Is there a complete gap above band 2 of a tetragonal lattice with space group P4₂/mnm?

An atom in the infinite continuum has H = −∇² + V with

V = −(cos x cos z + cos y cos z) − 2 sin x sin y cos z.

The coordinates are the phases bᵢ·r of the cell's reciprocal basis, so ∇² = ∂x² + ∂y² + 0.75∂z², with energies in units of ħ²b₁²/2m. Reciprocal vectors G = (h, j, l) have integer entries, and |G|² = h² + j² + 0.75l². Bound Δ = min E₃(k) − max E₂(k), over the whole Brillouin zone of the primitive cell.

Bounds are rounded outwards (lower ones down, upper ones up), and squared distances are rounded up. Percentages and bounds on Δ come from the printed numbers, unless marked “before rounding” or “by slope”.

Term by term V ≥ −(1×2 + 2×1) = −4, and subdividing the cell proves V ≥ v = −2.51. Treated as separate oscillators (uncertified), the wells give no gap above band 2, to the digits shown.

well at (in units of π) | per primitive cell | V | curvatures κ | quanta √(2κ) | lowest level
(1/3, 1/3, 0) | 4 | −2.50 | 1.50, 1.88, 2.50 | 1.73, 1.94, 2.24 | 0.46

Symmetry and time reversal leave 1/16 of the zone, a polyhedron with corners Γ = (0, 0, 0), Z = (0, 0, 1/2), X = (1/2, 0, 0), R = (1/2, 0, 1/2), M = (1/2, 1/2, 0) and A = (1/2, 1/2, 1/2), where |k|² ≤ 11/16. Plane waves up to a cutoff give upper bounds. On the rest H(k) ≥ d(G) = (|G| − |k|max)² − 2.51. If every d exceeds 0.4, subtracting Σ V|G⟩⟨G|V/(d − 0.4) over them (Schur) gives a lower matrix, whose levels below 0.4 are lower bounds at every k. Where a coarse search puts the edges, the two matrices give:

G² up to | waves | least d | E₂ at Γ | E₃ at M
3 | 29 | (√4 − 0.829)² − 2.51 ≈ −1.1 | ≤ −0.059, no lower bound | ≤ 0.252, no lower bound
5.75 | 81 | (√6.75 − 0.829)² − 2.51 ≈ 0.6 | [−0.299, −0.176] | [−0.078, 0.102]
9.75 | 147 | (√10 − 0.829)² − 2.51 ≈ 2.9 | [−0.1857, −0.1817] | [0.077, 0.088]
14.75 | 277 | (√15.75 − 0.829)² − 2.51 ≈ 7.3 | [−0.18313, −0.18300] | [0.08421, 0.08459]

With 277 waves, the symmetry points and corners show that Δ ≤ 0.085 + 0.184 = 0.269:

k | levels for V = 0 | lower bands, roughly | E₂ | E₃
Γ | 0, 3/4 (×2) | −0.46 | [−0.184, −0.183] | [0.298, 0.299]
Z | 3/16 (×2), 19/16 (×8) | −0.35 | [−0.349, −0.348] | [0.306, 0.307]
X | 1/4 (×2), 1 (×4) | −0.31 | [−0.310, −0.309] | [0.213, 0.214]
R | 7/16 (×4) | −0.29 | [−0.288, −0.286] | [0.141, 0.142]
M | 1/2 (×4) | −0.24 | [−0.242, −0.240] | [0.084, 0.085]
A | 11/16 (×8) | −0.23 | [−0.235, −0.233] | [0.110, 0.111]

In between, use that H(k) − |k|² is affine in k. Cut the domain into eight cells and freeze the two lowest states of each centre. Their top Ritz value is at least E₂ and convex in k, so the corners prove E₂ ≤ −0.044:

corners (worst 6 cells) | top Ritz value there
Γ, Z, R, (1/4, 1/4, 1/4) | −0.044, −0.270, −0.147, −0.186
(1/4, 1/4, 1/4), Z, R, A | −0.197, −0.219, −0.208, −0.060
(1/4, 1/4, 1/4), X, R, A | −0.174, −0.180, −0.221, −0.071
Γ, X, (1/4, 0, 1/4), (1/4, 1/4, 1/4) | −0.075, −0.166, −0.217, −0.183
Γ, X, (1/4, 1/4, 0), (1/4, 1/4, 1/4) | −0.075, −0.172, −0.185, −0.178
(1/4, 1/4, 1/4), X, M, A | −0.168, −0.171, −0.160, −0.077

For E₃, cut the domain afresh, and in each cell add to the lower matrix a large multiple of the projector on the centre's two lowest states. That has rank two, so the least eigenvalue μ is still at most E₃. For any point c, μ − |k − c|² is concave in k, so its least value at the corners bounds the whole cell. With rounded entries this gives E₃ ≥ −0.015:

corners (worst 6 cells) | μ there | c | squared distance to c | least difference
(1/4, 1/4, 1/4), X, M, A | 0.149, 0.163, 0.036, 0.063 | (0.5, 0.38, 0.21) | 0.081, 0.178, 0.048, 0.078 | −0.015
(1/4, 1/4, 1/4), X, R, A | 0.139, 0.182, 0.107, 0.039 | (0.5, 0.32, 0.35) | 0.075, 0.195, 0.120, 0.050 | −0.013
(1/4, 1/4, 0), X, M, (1/4, 1/4, 1/4) | 0.154, 0.159, 0.003, 0.155 | (0.5, 0.41, 0) | 0.089, 0.169, 0.009, 0.135 | −0.010
(1/4, 1/4, 1/4), (1/4, 1/4, 1/2), R, A | 0.168, 0.163, 0.090, 0.033 | (0.5, 0.31, 0.5) | 0.113, 0.067, 0.097, 0.037 | −0.007
Γ, X, R, (1/4, 1/4, 1/4) | 0.215, 0.157, 0.060, 0.149 | (0.34, 0, 0.34) | 0.203, 0.113, 0.045, 0.077 | 0.012
Γ, Z, R, (1/4, 1/4, 1/4) | 0.273, 0.283, 0.044, 0.169 | (0.38, 0, 0.38) | 0.253, 0.156, 0.026, 0.093 | 0.018

Conversely, E₂ ≥ −0.18313 at Γ and E₃ ≤ 0.08459 at M, so Δ ≤ 0.26772. The slack is the distance to that, as a share of its size. Now bisect the worst cell repeatedly, each half keeping its parent's bound if that is better. Here the corner values and distances aren't rounded. For comparison, the last column uses only that √(E + 2.51) has slope at most 1 in k, with at least as many cells.

cells | max E₂ ≤ | min E₃ ≥ | Δ ≥ | slack | time | Δ ≥, by slope
3 + 3 | 0.056 | −0.093 | −0.149 | 156% | 0.2 s | −2.528
8 + 8 | −0.044 | −0.013 | 0.031 | 88% | 0.7 s | −1.856
40 + 40 | −0.162 | 0.067 | 0.229 | 14% | 4.1 s | −0.985
200 + 200 | −0.18293 | 0.08421 | 0.26714 | 0.22% | 22 s | −0.362

So 0.26714 ≤ Δ ≤ 0.26772, and the gap is complete. Before rounding, the cutoff's uncertainty in the two levels behind the upper bound makes up 87% of this interval. Discarding the cells whose bounds rule them out puts the maximum within 0.21 of Γ and the minimum within 0.11 of M, up to symmetry, so the gap is indirect.

The same proof at other depths gives:

V scaled by | max E₂ | min E₃ | Δ
0.25 | [0.629, 0.631] | [0.465, 0.469] | [−0.166, −0.160]
0.5 | [0.397, 0.398] | [0.401, 0.403] | [0.003, 0.006]
0.75 | [0.121, 0.122] | [0.272, 0.274] | [0.150, 0.153]
1 | [−0.18313, −0.18293] | [0.08421, 0.08459] | [0.26714, 0.26772]

The gap opens between 0.25 and 0.5 times this depth.